Ising model on the centred rectangular lattice, with J₁, J₂, J₄, J₅, J₆ and J₇

The infinite centred rectangular lattice consists of the integer points (x, y) with x + y even, with metric R² = x² + 2y². Each site has a spin σ = ±1, and H = Σ J σᵢσⱼ, counting each pair once, with couplings labelled by symmetry class.

class | R² | example | pairs per site
1 | 3 | (0,0) to (1,1) | 2
2 | 4 | (0,0) to (2,0) | 1
4 | 11 | (0,0) to (3,1) | 2
5 | 12 | (0,0) to (2,2) | 2
6 | 16 | (0,0) to (4,0) | 1
7 | 19 | (0,0) to (1,3) | 2

Bound the ground-state energy per site, E₀, for (J₁, J₂, J₄, J₅, J₆, J₇) = (−20, −20, −10, −6, 20, 15), (4, 2, 1, 3, 2, −3), (3, 1, 1, 1, 1, −1) and (−5, −4, 1, 2, −2, 1).

With spatial averages C = ⟨σᵢσⱼ⟩, the energy per site is E = 2J₁C₁ + J₂C₂ + 2J₄C₄ + 2J₅C₅ + J₆C₆ + 2J₇C₇. An inequality that holds in every state of a small cluster can be averaged over all the cluster's symmetry images. That makes it a linear constraint on these moments in any configuration, periodic or not. Below, a, b, c, … are the values on a cluster's sites, in order, and brackets give the classes of their pairs. Each step adds a constraint that the last optimum violates, and minimizes E again. The steps were picked from a wider search, with the final certificate known.

For (−20, −20, −10, −6, 20, 15), E = −40C₁ − 20C₂ − 20C₄ − 12C₅ + 20C₆ + 30C₇. Term by term, E ≥ −142 at the moments (C₁, C₂, C₄, C₅, C₆, C₇) = (1, 1, 1, 1, −1, −1).
On the triangle a (0,0), b (4,0), c (1,1) [ac in class 1; bc in 4; ab in 6], ⟨(a+b−c)²⟩ = 3 − 2C₁ − 2C₄ + 2C₆ ≥ 1, as the sum is odd, so L₁ = 1 − C₁ − C₄ + C₆ ≥ 0. It was −2 at the last optimum; now linear programming gives E ≥ −102 at (1, 1, 1, 1, 1, −1).
On the triangle a (0,−2), b (2,0), c (1,1) [bc in 1; ab in 5; ac in 7], (a−b+c)² ≥ 1 gives L₂ = 1 − C₁ − C₅ + C₇ ≥ 0. It was −2; now E ≥ −78 at (1, 1, 1, −1, 1, −1).
On (0,0), (1,1), (2,2) [ab, bc in 1; ac in 5], (a−b+c)² ≥ 1 gives L₃ = 1 − 2C₁ + C₅ ≥ 0. It was −2; now E ≥ −218/3 at (1/3, 1, 1, −1/3, 1/3, −1).
On (−2,0), (0,0), (2,0) [ab, bc in 2; ac in 6], (a−b+c)² ≥ 1 gives L₄ = 1 − 2C₂ + C₆ ≥ 0. It was −2/3; now E ≥ −66 at (1/3, 2/3, 1, −1/3, 1/3, −1).
On (0,0), (3,1), (1,3) [ab in 4; bc in 5; ac in 7], (a−b+c)² ≥ 1 gives L₅ = 1 − C₄ − C₅ + C₇ ≥ 0. It was −2/3; now E ≥ −178/3 at (1/3, 1/3, 1/3, −1/3, −1/3, −1).
On (0,0), (2,0), (1,3) [ab in 2; ac, bc in 7], (a+b+c)² ≥ 1 gives L₆ = 1 + C₂ + 2C₇ ≥ 0. It was −2/3; now E ≥ −398/7 at (3/7, 3/7, 3/7, −1/7, −1/7, −5/7).
On a (1,−1), b (0,0), c (2,0), d (−1,1), e (3,1) [ab, ac, bd, ce in 1; bc in 2; be, cd in 4; ad, ae in 5; de in 6], ⟨(a−b−c+d+e)²⟩ = 5 − 8C₁ + 2C₂ − 4C₄ + 4C₅ + 2C₆ ≥ 1, so L₇ = 2 − 4C₁ + C₂ − 2C₄ + 2C₅ + C₆ ≥ 0. It was −4/7; now E ≥ −268/5 at (2/5, 3/5, 2/5, −1/5, 1/5, −4/5).
The certificate is E + 268/5 = (78/5)L₂ + (4/5)L₃ + (143/10)L₄ + (43/5)L₅ + (29/10)L₆ + (57/10)L₇, in which no term is negative. From above, a search of periodic cells suggests σ = −1 only where x − 3y ≡ 0, 2, 4, 6, 8 mod 20 (10-site cell). Per cell 6 of 20, 2 of 10, 6 of 20, 12 of 20, 4 of 10 and 18 of 20 pairs are antiparallel, which matches the optimum, so E₀ = −268/5.
Relative to the ordering energy (a uniformly random configuration’s energy minus this one’s), 268/5, the gap went 165%, 90%, 46%, 36%, 23%, 11%, 6.1%, 0, and dropping one constraint reopens it to 38% (L₂), 0.75% (L₃), 36% (L₄), 12% (L₅), 3.7% (L₆) or 6.1% (L₇). For general couplings the multipliers are (2J₂ + 6J₄ + 4J₆ − 4J₁ − 8J₅ − 2J₇)/5 on L₂, (6J₅ + 4J₇ − 2J₁ − 4J₂ − 2J₄ − 8J₆)/5 on L₃, (J₁ − 3J₂ + J₄ + 2J₅ + 4J₆ + 3J₇)/10 on L₄, (J₁ − 3J₂ − 9J₄ + 2J₅ − 6J₆ + 3J₇)/5 on L₅, (3J₁ + J₂ + 3J₄ + 6J₅ + 2J₆ + 9J₇)/10 on L₆ and (3J₂ + 6J₆ − J₁ − J₄ − 2J₅ − 3J₇)/10 on L₇. Varying J₄ alone, the proof holds for −59/3 ≤ J₄ ≤ −8. Below −59/3 the structure is beaten by σ = +1 everywhere, with moments (1, 1, 1, 1, 1, 1).

For (4, 2, 1, 3, 2, −3), E = 8C₁ + 2C₂ + 2C₄ + 6C₅ + 2C₆ − 6C₇. With L₁ to L₇, E ≥ −26 at (−1, −1, −1, −1, −1, 1).
On the sites of L₃, (a+b+c)² ≥ 1 gives L₈ = 1 + 2C₁ + C₅ ≥ 0. It was −2; now E ≥ −18 at (0, −1, −1, −1, −1, 1).
On the sites of L₆, (a+b−c)² ≥ 1 gives L₉ = 1 + C₂ − 2C₇ ≥ 0. It was −2; now E ≥ −13 at (0, 0, −1, −1, −1, 1/2).
On (−2,0), (2,0), (0,2) [ac, bc in 5; ab in 6], (a+b+c)² ≥ 1 gives L₁₀ = 1 + 2C₅ + C₆ ≥ 0. It was −2; now E ≥ −11 at (−1/2, 0, −1, 0, −1, 1/2).
On the sites of L₁, (a+b+c)² ≥ 1 gives L₁₁ = 1 + C₁ + C₄ + C₆ ≥ 0. It was −3/2; now E ≥ −52/5 at (−1/5, 3/5, −1, −3/5, 1/5, 4/5).
On (1,−1), (0,0), (3,1) [ab in 1; bc in 4; ac in 5], (a+b+c)² ≥ 1 gives L₁₂ = 1 + C₁ + C₄ + C₅ ≥ 0. It was −4/5; now E ≥ −28/3 at (−1/3, 1/3, −1/3, −1/3, −1/3, 2/3).
On a (−1,−1), b (−2,0), c (2,0), d (1,1), e (0,2) [ab, cd, de in 1; ac, bd in 4; ad, be, ce in 5; bc in 6; ae in 7], ⟨(a+b+c+d+e)²⟩ = 5 + 6C₁ + 4C₄ + 6C₅ + 2C₆ + 2C₇ ≥ 1, so L₁₃ = 2 + 3C₁ + 2C₄ + 3C₅ + C₆ + C₇ ≥ 0. It was −1/3; now E ≥ −9 at (−3/8, 1/4, −1/8, −1/4, −1/2, 5/8).
The certificate is E + 9 = (3/4)L₄ + (5/2)L₈ + (7/2)L₉ + (1/4)L₁₀ + L₁₃. Take σ = −1 only where 3x − y ≡ 0, 2, 6, 12 mod 16 (8-site cell). Per cell 10 of 16, 2 of 8, 10 of 16, 12 of 16, 4 of 8 and 2 of 16 pairs are antiparallel, and the moments are (−1/4, 1/2, −1/4, −1/2, 0, 3/4), so E₀ = −9.
Relative to the ordering energy, 9, the gap went 189%, 100%, 44%, 22%, 16%, 3.7%, 0, and dropping one constraint reopens it to 11% (L₄), 56% (L₈), 56% (L₉), 3.0% (L₁₀) or 3.7% (L₁₃). The simpler choice of σ = −1 only where 3x − y ≡ 0, 2 mod 8 (4-site cell) has moments (−1/2, 0, 1/2, 0, −1, 1/2), so the certificate's nonzero term is L₁₃ = 1, and it lies 1 above the lower bound.

For (3, 1, 1, 1, 1, −1), E = 6C₁ + C₂ + 2C₄ + 2C₅ + C₆ − 2C₇. With L₁ to L₁₃, E ≥ −6 at (−1, −1, −1, 1, 1, 0).
On the sites of L₂, (b+c−a)² ≥ 1 gives L₁₄ = 1 + C₁ − C₅ − C₇ ≥ 0. It was −1; now E ≥ −16/3 at (−2/3, −1, −2/3, 1/3, 1/3, 0).
On (−2,0), (0,0), (1,1) [bc in 1; ab in 2; ac in 4], (a+b+c)² ≥ 1 gives L₁₅ = 1 + C₁ + C₂ + C₄ ≥ 0. It was −4/3; now E ≥ −5 at (−1/2, 0, −1/2, 0, 0, 1/2).
On the sites of L₇, ⟨(a+b+c+d+e)²⟩ = 5 + 8C₁ + 2C₂ + 4C₄ + 4C₅ + 2C₆ ≥ 1, so L₁₆ = 2 + 4C₁ + C₂ + 2C₄ + 2C₅ + C₆ ≥ 0. It was −1; now E ≥ −22/5 at (−2/5, 3/5, −2/5, −1/5, 1/5, 4/5).
The certificate is E + 22/5 = (1/5)L₄ + (4/5)L₈ + (3/5)L₉ + (2/5)L₁₂ + (4/5)L₁₄ + (4/5)L₁₆. Take σ = −1 only where 3x − y ≡ 0, 2, 6, 8, 14 mod 20 (10-site cell). Per cell 14 of 20, 2 of 10, 14 of 20, 12 of 20, 4 of 10 and 2 of 20 pairs are antiparallel, which matches the optimum, so E₀ = −22/5.
Relative to the ordering energy, 22/5, the gap went 36%, 21%, 14%, 0, and dropping one constraint reopens it to 6.1% (L₄), 36% (L₈), 6.1% (L₉), 6.1% (L₁₂), 36% (L₁₄) or 14% (L₁₆). As C₁ = −2/5 − (1/20)L₄ + (3/10)L₈ − (3/20)L₉ − (1/10)L₁₂ + (3/10)L₁₄ + (1/20)L₁₆, any configuration within ε of E₀ has −2/5 − (1/4)ε ≤ C₁ ≤ −2/5 + (3/8)ε.

For (−5, −4, 1, 2, −2, 1), E = −10C₁ − 4C₂ + 2C₄ + 4C₅ − 2C₆ + 2C₇. With L₁ to L₁₆, E ≥ −44/3 at (1/3, 1, −1, −1/3, 1, −1).
On the sites of L₁₅, (a−b+c)² ≥ 1 gives L₁₇ = 1 − C₁ − C₂ + C₄ ≥ 0. It was −4/3; now E ≥ −12 at (1/3, 1, 1/3, −1/3, 1, −1).
The certificate is E + 12 = 4L₃ + 2L₁₇ + 2(1 − C₂) + 2(1 − C₆) + 2(1 + C₇). Take σ = −1 only where y ≡ 0, 1, 2 mod 6 (6-site cell). Per cell 4 of 12, 0 of 6, 4 of 12, 8 of 12, 0 of 6 and 12 of 12 pairs are antiparallel, which matches the optimum, so E₀ = −12.
Relative to the ordering energy, 12, the gap went 22%, 0, and dropping one constraint reopens it to 22% (L₃) or 22% (L₁₇). For general couplings the multipliers are (−2J₁ − 2J₄ − 4J₅)/3 on L₂, (2J₅ − 2J₁ − 2J₄)/3 on L₃, 2J₄ on L₁₇, −J₂ − 2J₄ on (1 − C₂), −J₆ on (1 − C₆) and (2J₁ + 2J₄ + 4J₅ + 6J₇)/3 on (1 + C₇). Varying J₂ alone, the proof holds for J₂ ≤ −2.

The searches whose results were kept took 0.6 s.